The critical coupling of a finite-range well in four dimensions

A particle in four dimensions has H = p² − λv, with ħ = 1, v = 1/r − r for r < 1 and v = 0 beyond. Enclose the coupling λ₁ above which it has a negative level.

Bounds are rounded outwards (lower ones down, upper ones up). Gaps and percentages come from the rounded numbers as printed.

The lowest state f is radial. Here ∇²f = f″ + 3f′/r, with weight r³. At zero energy f ∝ 1/r² outside, so f′(1) = −2f(1). Let G invert f ↦ −∇²f; here Grⁿ = ((n + 4)/2 − rⁿ⁺²)/((n + 2)(n + 4)). Then 1/λ₁ is the top eigenvalue of the positive Birman–Schwinger operator K = Gv. The trace of K is (Gv)(0) = 1/2 − 1/6 = 1/3, so λ₁ ≥ 3.

For f > 0 and g = Kf, −∇²g = vf, so Barta's inequality and the Rayleigh quotient of g give inf f/g ≤ λ₁ ≤ ∫vfg/∫vg². Integrals use ∫rⁿ = 1/(n + 4) with the weight.

With f = 1, vf = 1/r − r and g = (1/15)h, where h = 5 − 5r + r³.
  (5 − 5r + r³)(f/g − 3) = 15r − 3r³ = r(1 − r)(3 + 3r) + 12r ≥ 0
  ∫vfh = 5/3 − 5/4 − 1 + 1 − 1/8 = 7/24
  ∫vh² = 25/3 − 25/2 + 10 − 5 − 5/4 + 11/9 − 1/11 = 283/396
So λ₁ ≥ 3 and λ₁ ≤ 15·(7/24)/(283/396) = 3465/566 < 6.122.

With f = 5 − 5r + r³, vf = 5/r − 5 − 5r + 6r² − r⁴ and g = (1/48)h, where h = 52 − 80r + 30r² + 16r³ − 12r⁴ + r⁶.
  (52 − 80r + 30r² + 16r³ − 12r⁴ + r⁶)(f/g − 23/5) = 4/5 + 128r − 138r² − 128r³/5 + 276r⁴/5 − 23r⁶/5 = r(1 − r)[(23/5)r²(r + 1/2)² + (1 − r)(307/4 + 207r/4) + 145/4] + 15r + 4/5 ≥ 0
  ∫vfh = 260/3 − 165 + 58 + 107 − 110 + 27/2 + 241/9 − 107/10 − 21/11 + 3/2 − 1/14 = 19972/3465
  ∫vh² = 2704/3 − 2080 + 6816/5 + 864 − 12428/7 + 752 + 2548/9 − 1712/5 + 564/11 + 48 − 228/13 − 16/7 + 5/3 − 1/17 = 35893142/765765
So λ₁ ≥ 23/5 = 4.6 and λ₁ ≤ 48·(19972/3465)/(35893142/765765) < 5.903.

So 4.600 ≤ λ₁ ≤ 5.903, a gap of 22% of λ₁ itself. Numerically (uncertified) λ₁ ≈ 5.8805. On the same scale the lower bounds 3.000, 3.000 and 4.600 miss it by 49%, 49% and 22%, and the upper bounds 6.122 and 5.903 by 4.1% and 0.38%.